How small can the arsenic atom be?

The arsenic atom has 33 electrons and a fixed nucleus, with H = Σᵢ(−½∇ᵢ² − 33/rᵢ) + W (continuum, nonrelativistic, atomic units), where W sums 1/rᵢⱼ over 528 pairs. What do bounds on energies prove about ⟨Σrᵢ⟩, ⟨Σrᵢ²⟩ and ⟨Σ1/rᵢ²⟩ in an exact ground state, of energy E?

Bounds are rounded outwards (lower ones down, upper ones up), as are the two percentages that pin ⟨Σ1/rᵢ²⟩. The gap and percentages come from the printed numbers.

The Hartree–Fock determinant [Ar] 3d¹⁰ 4s² 4p³ ⁴S° gives E ≤ −2234.2. So for an observable A and any number t, a lower bound L on H + tA gives, in the ground state, t⟨A⟩ ≥ L − E ≥ L + 2234.2. Smearing the 33 electrons to Gaussians of width s lowers their repulsion, and their difference from a screening charge (charges q shaped like exp(−r²/a²)) has a positive Coulomb energy. Dropping that square gives Onsager's inequality W ≥ Σᵢu(rᵢ) − D, with u(r) = maxₛ[Σq erf(r/√(a² + s²))/r − 1/(√(2π)s)] and D = ΣΣqq′/√(π(a² + a′²)). That leaves independent electrons, whose lowest levels we add up. At t = 0, (q, a) = (1.9, 0.048), (6.8, 0.15), (16.8, 0.49), (7.2, 1.5) gives D ≤ 947.27 (the unrounded sum of self-energies near 30.0, 123, 230, 13.8 and cross terms near 92.6, 73.2, 10.3, 252, 36.6, 86.5). At a few radii, with one term for each Gaussian and the smeared electron's self-energy last, adding the terms as rounded:

r | best s | u(r) | screened charge 33 − ru
0.03 | 0.034 | 34 + 49 + 39 + 5 − 12 = 115 | 29.6
0.1 | 0.056 | 18.0 + 42.4 + 37.9 + 5.4 − 7.1 = 96.6 | 23.3
0.3 | 0.12 | 6.3 + 22.1 + 33.6 + 5.3 − 3.3 = 64.0 | 13.8
1 | 0.37 | 1.90 + 6.80 + 16.44 + 4.61 − 1.08 = 28.67 | 4.3
3 | 1.3 | 0.63 + 2.26 + 5.59 + 2.32 − 0.31 = 10.49 | 1.5

Lower bounds on the filled levels of −½∇² − 33/r + u are 1s² −433.87, 2s² −55.94, 2p⁶ −50.76, 3s² −7.76, 3p⁶ −5.89, 3d¹⁰ −2.45, 4s² −0.84, 4p³ −0.46, so E ≥ −1362.60 − 947.27 ≥ −2309.9. That gap, 75.7 or 3.4% of the upper bound's size, gets divided by t, so t can't be small, while a large t distorts the atom.

The virial theorem puts the kinetic energy at T ≤ 2309.9. Hardy's inequality gives ⟨Σ1/rᵢ²⟩ ≤ 8T ≤ 18480. Filling oscillator shells, 2 × 1.5 + 6 × 2.5 + 12 × 3.5 + 13 × 4.5 = 118.5, gives ⟨Σrᵢ²⟩ ≥ 118.5²/2T ≥ 3.0. Filling hydrogenic ones gives ⟨Σ1/rᵢ⟩ ≤ 2√((2/2 + 8/8 + 18/18 + 5/32)T) ≤ 171, so ⟨Σrᵢ⟩ ≥ 33²/171 ≥ 6.3. Adding tA to the one-electron potential, and refitting the screening, gives, around the best t:

A | t | L | ⟨A⟩
Σ1/rᵢ² | −0.02 | −2427.6 | ≤ 9670
Σ1/rᵢ² | −0.05 | −2659.7 | ≤ 8510
Σ1/rᵢ² | −0.1 | −3437.5 | ≤ 12033
Σ1/rᵢ² | 0.03 | −2168.0 | ≥ 2206
Σ1/rᵢ² | 0.07 | −2020.6 | ≥ 3051
Σ1/rᵢ² | 0.15 | −1808.0 | ≥ 2841
Σrᵢ | 15 | −2048.8 | ≥ 12.3
Σrᵢ | 30 | −1828.4 | ≥ 13.5
Σrᵢ | 70 | −1329.3 | ≥ 12.9
Σrᵢ² | 10 | −2173.9 | ≥ 6.0
Σrᵢ² | 20 | −2080.4 | ≥ 7.6
Σrᵢ² | 50 | −1878.3 | ≥ 7.1

With the term 20r², (q, a) = (1.6, 0.045), (5.6, 0.13), (14.3, 0.38), (11.4, 0.61) gives D ≤ 1189.67 and, per electron, the lower bounds 1s² −421.88, 2s² −44.36, 2p⁶ −39.11, 3s² 5.47, 3p⁶ 7.33, 3d¹⁰ 10.58, 4s² 22.94, 4f³ 23.29, so H + tA ≥ −890.67 − 1189.67 ≥ −2080.4. Hence ⟨Σrᵢ²⟩ ≥ (−2080.4 + 2234.2)/20 ≥ 7.6. Compared with t = 0, this filling has 3 more in 4f, with 3 fewer in 4p.

With the term 30r, (q, a) = (1.7, 0.045), (5.5, 0.13), (15.3, 0.35), (10.5, 0.68) gives D ≤ 1224.85 and, per electron, the lower bounds 1s² −416.68, 2s² −37.17, 2p⁶ −32.28, 3s² 15.28, 3p⁶ 17.03, 3d¹⁰ 20.02, 4s² 32.60, 4p³ 33.26, so H + tA ≥ −603.46 − 1224.85 ≥ −1828.4. Hence ⟨Σrᵢ⟩ ≥ (−1828.4 + 2234.2)/30 ≥ 13.5.

The term −0.05/r² lowers the effective l of s states to √(¼ − 0.1) − ½ = −0.11. Then (q, a) = (1.9, 0.04), (6.7, 0.14), (16.5, 0.47), (7.6, 1.4) gives D ≤ 987.77 and, per electron, the lower bounds 1s² −571.96, 2s² −67.27, 2p⁶ −52.27, 3s² −9.34, 3p⁶ −5.91, 3d¹⁰ −2.24, 4s² −0.98, 4p³ −0.44, so H + tA ≥ −1671.90 − 987.77 ≥ −2659.7. Hence ⟨Σ1/rᵢ²⟩ ≤ (−2659.7 + 2234.2)/(−0.05) ≤ 8510.

For comparison, per electron in the determinant's (not canonical) orbitals:

subshell | ⟨1/r²⟩ | ⟨r⟩ | ⟨r²⟩
1s | 2124 | 0.0464 | 0.00288
2s | 211 | 0.206 | 0.0500
2p | 69.5 | 0.179 | 0.0389
3s | 33.2 | 0.607 | 0.424
3p | 10.5 | 0.620 | 0.451
3d | 4.85 | 0.667 | 0.557
4s | 2.85 | 2.03 | 4.75
4p | 0.686 | 2.51 | 7.37
sum over all 33 | 5273 | 24.8 | 41.1

So ⟨Σ1/rᵢ²⟩, of which 1s supplies 81%, is pinned between 57% and 162% of the determinant's value. The bound on ⟨Σrᵢ⟩ reaches 54% (from T alone, 25%), and that on ⟨Σrᵢ²⟩, of which 4p supplies 54%, reaches 18% (from T alone, 7.3%). Neither gets an upper bound, since for t < 0 the energy is unbounded below.